The fourth electron miniband of a CdTe/CdMgTe superlattice with seven layers in 14.8 nm

At zero in-plane momentum, an electron's envelope u(z) has H = −(d/dz) p (d/dz) + V, with p = (38.1/m) meV nm² for a relative mass m. These model layers repeat without end:

layer | material | d (nm) | V (meV) | m
1 | Cd0.7Mg0.3Te | 2.5 | 360 | 0.12
2 | CdTe | 3.5 | 0 | 0.1
3 | Cd0.7Mg0.3Te | 0.8 | 360 | 0.12
4 | CdTe | 2.5 | 0 | 0.1
5 | Cd0.9Mg0.1Te | 2 | 120 | 0.11
6 | Cd0.7Mg0.3Te | 0.5 | 360 | 0.12
7 | CdTe | 3 | 0 | 0.1

Enclose miniband 4 for all Bloch vectors, in meV.

All bounds are rounded outwards (lower ones down, upper ones up). Widths, gaps and percentages come from the printed bounds.

A free (Neumann) cut lets u jump, so it can only lower the levels. A hard (Dirichlet) one forces u = 0, and can only raise them. Neither leaves any dependence on the Bloch vector. Cutting all seven interfaces leaves boxes with levels V + p(jπ/d)², from j = 0 if free and j = 1 if hard. Here p ≈ 317.50, 381.00, 317.50, 381.00, 346.364, 317.50, 381.00 and pπ²/d² ≈ 501.38, 306.96, 4896.2, 601.65, 854.62, 12534, 417.81. Rounded outwards, the free levels start 0, 0, 0, 120, 306 and the hard ones 307, 418, 602, 862, 975.

Cutting through the middles of layers 1, 3 and 6 leaves three wells.

between layers | lowest free levels ≥ | lowest hard levels ≤
1 and 3 | 74.6, 331.9 | 154.3, 610.3
3 and 6 | 76.8, 274.1, 662.9 | 171.8, 597.3, 1238.9
6 and 1 | 77.1, 388.0 | 205.3, 802.9

Sorted, these put miniband 4 in [274.1, 597.3] and miniband 5 above 331.9, which doesn't separate them.

Each level is certified by a count. A layer's solution with end values u and w gives ⟨H − E⟩ = a(u² + w²) − 2buw, where q = √(|E − V|/p), a = pq cot qd and b = pq/sin qd (hyperbolic if E < V). Adding these forms gives an exact Schur complement, a cyclic matrix in which neighbouring interfaces couple by −b (the last by +b if u is antiperiodic). So the levels below E number Σ ⌊qd/π⌋, over layers with E > V, plus that matrix's negative pivots (Wittrick–Williams).

By Floquet theory the bottom of miniband 4 is the fourth antiperiodic level. At E = 327.4, with p and q unrounded in the later columns:

layer | E − V | q | qd | a | b
1 | −32.6 | 0.3204 | 0.801 | 153.07 | 114.37
2 | 327.4 | 0.9270 | 3.244 | 3420.66 | −3438.85
3 | −32.6 | 0.3204 | 0.256 | 405.53 | 392.56
4 | 327.4 | 0.9270 | 2.317 | −326.85 | 481.22
5 | 207.4 | 0.7738 | 1.548 | 6.21 | 268.09
6 | −32.6 | 0.3204 | 0.160 | 640.42 | 632.29
7 | 327.4 | 0.9270 | 2.781 | −936.58 | 1000.96

From the interface before layer 1, the diagonal is −783.51, 3573.73, 3826.19, 78.68, −320.64, 646.63, −296.16 and the corner entry 1000.96. These rounded entries have pivots −784, 3590, 533, −211, 778, 554, 0.80, of the same signs as the exact ones, so the count is 1 + 2 = 3 and the bottom is above 327.4.

The top of miniband 4 is the fourth periodic level. At E = 367.7:

layer | E − V | q | qd | a | b
1 | 7.7 | 0.1557 | 0.389 | 120.518 | 130.266
2 | 367.7 | 0.9824 | 3.438 | 1223.946 | −1279.898
3 | 7.7 | 0.1557 | 0.125 | 394.820 | 397.904
4 | 367.7 | 0.9824 | 2.456 | −457.573 | 591.157
5 | 247.7 | 0.8457 | 1.691 | −35.475 | 295.047
6 | 7.7 | 0.1557 | 0.078 | 633.716 | 635.642
7 | 367.7 | 0.9824 | 2.947 | −1900.849 | 1937.349

From the interface before layer 1, the diagonal is −1780.331, 1344.464, 1618.766, −62.753, −493.048, 598.241, −1267.133 and the corner entry −1937.349. These rounded entries have pivots −1780, 1354, 409, −450, 284, 291, −1.6, of the same signs as the exact ones, so the count is 1 + 3 = 4 and the top is below 367.7.

Bisecting on the same count gives the levels for each choice of cut:

cut at | bottom ≥ | top ≤ | excess over the last row's width | time
every interface | 120 | 862 | 1747% | –
every barrier | 274.1 | 597.3 | 705% | 0.7 s
middle of layer 1 only | 327.43 | 367.64 | 0.10% | 0.1 s on average
middle of layer 2 only | 181 | 394 | 430% | –
middle of layer 3 only | 326.9 | 400.1 | 82% | –
middle of layer 4 only | 199 | 392 | 380% | –
middle of layer 5 only | 310 | 414 | 159% | –
middle of layer 6 only | 301.0 | 389.6 | 121% | –
middle of layer 7 only | 174 | 409 | 485% | –
no cut | 327.45 | 367.62 | – | 0.1 s

The free cut in layer 6 loses about 26 at the bottom. Adding γu² just after it and subtracting γu² just before it changes nothing in the uncut crystal, but makes the bound 320.11 at γ = −80, 327.45 at γ = −160 and 299.46 at γ = −320 meV nm. These γ are chosen from the uncut crystal's edge state, as about half, once and twice its p(du/dz)/u ≈ −160 there.

With no cut, the bottom is also at most 327.46 and the top at least 367.61, so the width lies in [40.15, 40.17]. Miniband 3 ends in [171.97, 171.98], so the gap below lies in [155.47, 155.49]. Miniband 5 starts in [413.98, 413.99], so the gap above lies in [46.36, 46.38].